Temple's bound for an excited level of H₈⁷⁺ as a piece of the square lattice

Nuclei 1–8, each of charge 1, are fixed in the xy plane at (0,0), (0,1), (1,1), (1,2), (2,1), (2,2), (3,0) and (3,1), in units of 1.2. An electron in ℝ³, at distances r₁, …, r₈ from them, has H = −½Δ − 1/r₁ − … − 1/r₈ in atomic units. We enclose the lowest level E that transforms like x under C₂v, about the centroid, from a trial function's mean ⟨H⟩ and variance σ².

Bounds are rounded outwards (lower ones down, upper ones up), and gaps come from the printed numbers. Each basis's ⟨H⟩ and Eckart's numerator are rounded up, and ρ and Eckart's denominator down.

The point group C₂v makes the sites within {1,7}, {2,8}, {3,5} and {4,6} equivalent. The distances, which the sums use unrounded, are
site | to 1 | to 2 | to 3 | to 4 | to 5 | to 6 | to 7 | to 8 | others' charge/distance, summed
1 | 0 | 1.2 | 1.70 | 2.68 | 2.68 | 3.39 | 3.6 | 3.79 | 3.00
2 | 1.2 | 0 | 1.2 | 1.70 | 2.4 | 2.68 | 3.79 | 3.6 | 3.59
3 | 1.70 | 1.2 | 0 | 1.2 | 1.2 | 1.70 | 2.68 | 2.4 | 4.47
4 | 2.68 | 1.70 | 1.2 | 0 | 1.70 | 1.2 | 3.39 | 2.68 | 3.89

All trial functions below have E's symmetry. If ρ is at most the next level of that symmetry, then ⟨(H−E)(H−ρ)⟩ ≥ 0, so E ≥ ⟨H⟩ − σ²/(ρ − ⟨H⟩) once ⟨H⟩ < ρ. Birman–Schwinger with N Sturmian shells on each of the 8 sites and a bounded tail certifies these floors under the first three such levels:
N | lowest | second | third | time
2 | −6.00 | −5.60 | −5.39 | 60 ms
4 | −4.44 | −3.56 | −2.98 | 60 ms
6 | −4.25 | −3.21 | −2.61 | 0.2 s
8 | −4.22 | −3.16 | −2.55 | 0.4 s
12 | −4.207 | −3.138 | −2.530 | 4.1 s
So take ρ = −3.14.

As a first trial function u, add up
2e^(−3rᵢ²) for i = 1, and its negative for i = 7;
5e^(−3rᵢ²) for i = 2, and its negative for i = 8;
10e^(−0.4rᵢ²) + 6e^(−3rᵢ²) for i = 3, and its negative for i = 5;
−e^(−0.4rᵢ²) + 3e^(−3rᵢ²) for i = 4, and its negative for i = 6.
With T = −½Δ and V = T − H, normalized u has ⟨T⟩ = 1.357, ⟨V⟩ = 5.467, ‖Tu‖² = 4.41, 2⟨Tu,Vu⟩ = 19.15 and ⟨V²⟩ = 32.87. So ⟨H⟩ is in [−4.110, −4.109] and σ² = ‖Hu‖² − ⟨H⟩² ≈ 4.41 − 19.15 + 32.87 − 16.89, from unrounded integrals, is at most 1.25, which gives E ≥ −4.110 − 1.25/0.969 ≥ −5.40.

Now give each site Gaussians with exponents 0.03×2.5ʲ, j = 0–32 for s, 0–16 for p, 0–7 for d and 2–5 for f, and keep their combinations of that symmetry; the interval integrals take 104 s. Temple uses the Ritz vector, and Lehmann's bound is Temple's maximized over the basis, which grows in j or in angular momentum, whichever gives the smaller σ². The split is the percentage of σ² within 0.06 of a site, from 0.06 to 0.6, and beyond 0.6 (uncertified).
basis | size | ⟨H⟩ | σ² ≤ | split | Temple | Lehmann | its gap/(−E)
s, j≤4 | 20 | −4.154 | 1.03 | 35/53/12 | −5.17 | −5.06 | 22%
s, j≤7 | 32 | −4.186 | 0.497 | 68/21/11 | −4.67 | −4.61 | 10%
s, j≤11 | 48 | −4.187 | 0.177 | 41/29/30 | −4.36 | −4.34 | 3.6%
sp, j≤11 | 144 | −4.2027 | 0.0729 | 94/3/3 | −4.272 | −4.269 | 1.6%
sp, j≤16 | 204 | −4.20278 | 0.0113 | 65/16/19 | −4.2135 | −4.2126 | 0.23%
sp, j≤21 | 224 | −4.20278 | 0.00476 | 18/38/44 | −4.2073 | −4.2067 | 0.093%
spd, j≤21 | 320 | −4.203041 | 0.000968 | 75/9/16 | −4.20396 | −4.20391 | 0.021%
spd, j≤26 | 340 | −4.203041 | 0.000327 | 26/28/46 | −4.20335 | −4.20331 | 0.0064%
spdf, j≤26 | 404 | −4.2030511 | 0.000111 | 71/14/15 | −4.203156 | −4.203144 | 0.0022%
spdf, j≤32 | 428 | −4.2030511 | 4.20×10⁻⁵ | 21/38/41 | −4.203091 | −4.203081 | 0.00071%
In the last row Temple's bound is 4.20×10⁻⁵/1.06 ≈ 4.0×10⁻⁵ under ⟨H⟩, and beats the Sturmian floor −4.207.

Raising the top exponent from 715 to 69849 divides σ² by 6.5 and lifts Temple's bound by 0.059, while the unrounded ⟨H⟩ moves by 4×10⁻⁶. A missing cusp costs variance in proportion to (charge × ψ)² at the site. The best ψ has |ψ| = 0.21 at {1,7}, |ψ| = 0.45 at {2,8}, |ψ| = 0.48 at {3,5} and |ψ| = 0.24 at {4,6}, which, counting every site, predicts shares of 8%, 38%, 43% and 11%; within 0.06 of the sites, the row sp, j≤11 has 8%, 38%, 43% and 11% (rounded to total 100%).

Leaving out some of the 428 functions moves the two unrounded bounds as follows:
left out | ⟨H⟩ rises by | Lehmann falls by
j>11 | 3.6×10⁻⁶ | 0.063
exponents up to 0.075 | 1.4×10⁻⁷ | 5.3×10⁻⁷
p | 0.00058 | 0.012
d | 7.9×10⁻⁵ | 0.0012
f | 9.4×10⁻⁶ | 0.00016
those on {1,7} | 0.0031 | 0.0028
those on {2,8} | 0.011 | 0.080
those on {3,5} | 0.016 | 0.069
those on {4,6} | 0.0035 | 0.0032

The second level's floor from N = 2, −5.60, is under E itself and can't serve as ρ. With ρ = −3.56 from N = 4, Temple's last gap would be 6.5×10⁻⁵ in place of 4.0×10⁻⁵. Lehmann's method with two levels under ρ = −2.53 gives E ≥ −4.203070. Its floor for the second level of this symmetry, with the second Ritz value, puts that level in [−3.132088, −3.132046], which is [1.070963, 1.071024] above E. By Eckart's inequality, at most (⟨H⟩ − E)/(ρ − E) ≤ 1.9×10⁻⁵/1.06 ≤ 1.8×10⁻⁵ of the last Ritz vector's squared norm lies outside the true state. Altogether −4.20307 ≤ E ≤ −4.2030511.